The Neumann gap of a polyomino of 23 squares

· · · A · · ·
· · · B C D E
F G · H I J ·
K L M N O P Q
R S · T U V ·
· · · W · · ·

With ∂ψ/∂n = 0 on the boundary of these 23 unit squares, the continuum −∇² has λ₁ = 0. Bound λ₂. Where is its eigenfunction steepest?

Bounds are rounded outwards (lower ones down, upper ones up). Widths come from the printed bounds.

Let m be the mean of ψ on a square. Over adjacent pairs, Σ(m − m′)² ≤ ∫|∇ψ|², and the variance within the squares is at most ∫|∇ψ|²/π². Adding the variances between and within them gives 1/λ₂ ≤ 1/a + 1/π², where a is the gap of the squares' graph Laplacian.

Dropping CI, DJ, FK, IO, JP, RS, TU and UV leaves a tree. Join every pair of squares by its path. By Cauchy–Schwarz, 23/a is at most the largest total length of the paths through one link.

link | smaller side | sizes | each side's summed distances to it | total length
HN | ABCDEHIJ | 8, 15 | 15, 34 | 8×15 + 15×15 + 8×34 = 617
MN | FGKLMRS | 7, 16 | 13, 37 | 7×16 + 16×13 + 7×37 = 579
LM | FGKLRS | 6, 17 | 7, 53 | 6×17 + 17×7 + 6×53 = 539
BH | ABCDE | 5, 18 | 7, 52 | 5×18 + 18×7 + 5×52 = 476
NO | OPQUV | 5, 18 | 6, 46 | 5×18 + 18×6 + 5×46 = 428
BC | CDE | 3, 20 | 3, 71 | 3×20 + 20×3 + 3×71 = 333
OP | PQV | 3, 20 | 2, 65 | 3×20 + 20×2 + 3×65 = 295
CD | DE | 2, 21 | 1, 91 | 2×21 + 21×1 + 2×91 = 245
GL | FG | 2, 21 | 1, 74 | 2×21 + 21×1 + 2×74 = 211
KL | KR | 2, 21 | 1, 74 | 2×21 + 21×1 + 2×74 = 211
HI | IJ | 2, 21 | 1, 61 | 2×21 + 21×1 + 2×61 = 185
NT | TW | 2, 21 | 1, 54 | 2×21 + 21×1 + 2×54 = 171
DE | E | 1, 22 | 0, 112 | 22 + 112 = 134
FG | F | 1, 22 | 0, 95 | 22 + 95 = 117
KR | R | 1, 22 | 0, 95 | 22 + 95 = 117
PQ | Q | 1, 22 | 0, 86 | 22 + 86 = 108
PV | V | 1, 22 | 0, 86 | 22 + 86 = 108
IJ | J | 1, 22 | 0, 82 | 22 + 82 = 104
AB | A | 1, 22 | 0, 76 | 22 + 76 = 98
LS | S | 1, 22 | 0, 76 | 22 + 76 = 98
TW | W | 1, 22 | 0, 75 | 22 + 75 = 97
OU | U | 1, 22 | 0, 69 | 22 + 69 = 91

So a ≥ 23/617 and λ₂ ≥ 0.0371. The full Laplacian has the diagonal (1, 3, 3, 3, 1, 2, 2, 3, 4, 3, 3, 4, 2, 4, 4, 4, 1, 2, 2, 3, 3, 2, 1). With 0.0821 taken off it, the pivots are 0.918, 1.83, 2.37, 2.50, 0.517, 1.92, 1.40, 2.21, 2.60, 1.45, 2.20, 2.35, 1.49, 2.56, 2.60, 2.31, 0.486, 1.23, −0.220, 2.71, 1.95, 0.247, 0.00075. Only S's is negative, so a > 0.0821 and λ₂ ≥ 0.0814. From above, try a bilinear ψ with these corner values:

  ·   ·   · −12 −12   ·   ·   ·
  ·   ·   · −11 −11 −12 −13 −13
 24  23  22  −8  −9 −11 −12 −13
 24  23  17   0  −7 −10 −11 −11
 24  23  17   1  −6  −9 −10 −11
 24  23  22  −5  −5  −8 −10   ·
  ·   ·   ·  −6  −5   ·   ·   ·

Summed from A to W, ∫|∇ψ|² = (6 + 40 + 28 + 12 + 4 + 6 + 136 + 282 + 52 + 12 + 6 + 216 + 1636 + 300 + 60 + 12 + 4 + 6 + 136 + 160 + 60 + 16 + 4)/6 = 1597/3, ∫ψ² = (4764 + 3442 + 4174 + 5190 + 5854 + 19884 + 16318 + 1428 + 3106 + 4362 + 19884 + 14508 + 3574 + 474 + 2334 + 3606 + 4162 + 19884 + 16318 + 574 + 1794 + 3088 + 994)/36 = 39929/9 and ∫ψ = 7/4. Without its mean, ψ gives λ₂ ≤ 0.120. On triangles of diameter h, Crouzeix–Raviart elements with Liu's correction, and conforming linear ones, give these lower and upper bounds:

h | edges | lower | upper | width/upper | time
1 | 154 | 0.091 | 0.121 | 25% | 10 ms
1/2 | 584 | 0.098 | 0.111 | 12% | 20 ms
1/4 | 2272 | 0.1018 | 0.1066 | 4.5% | 50 ms
1/8 | 8960 | 0.1031 | 0.1051 | 1.9% | 0.4 s (also bounding λ₃ to λ₆)

As the last mesh also gives λ₃ ≥ 0.386, the level is simple. An accurate trial state spends these percentages of its kinetic energy in each square, uncertified:

 ·  ·  · <1  ·  ·  ·
 ·  ·  ·  1  1 <1 <1
<1  3  ·  7  2  1  ·
 1 12 46 15  2  1 <1
<1  3  ·  4  1 <1  ·
 ·  ·  · <1  ·  ·  ·

L, M and N take 73% of it, on 13% of the area.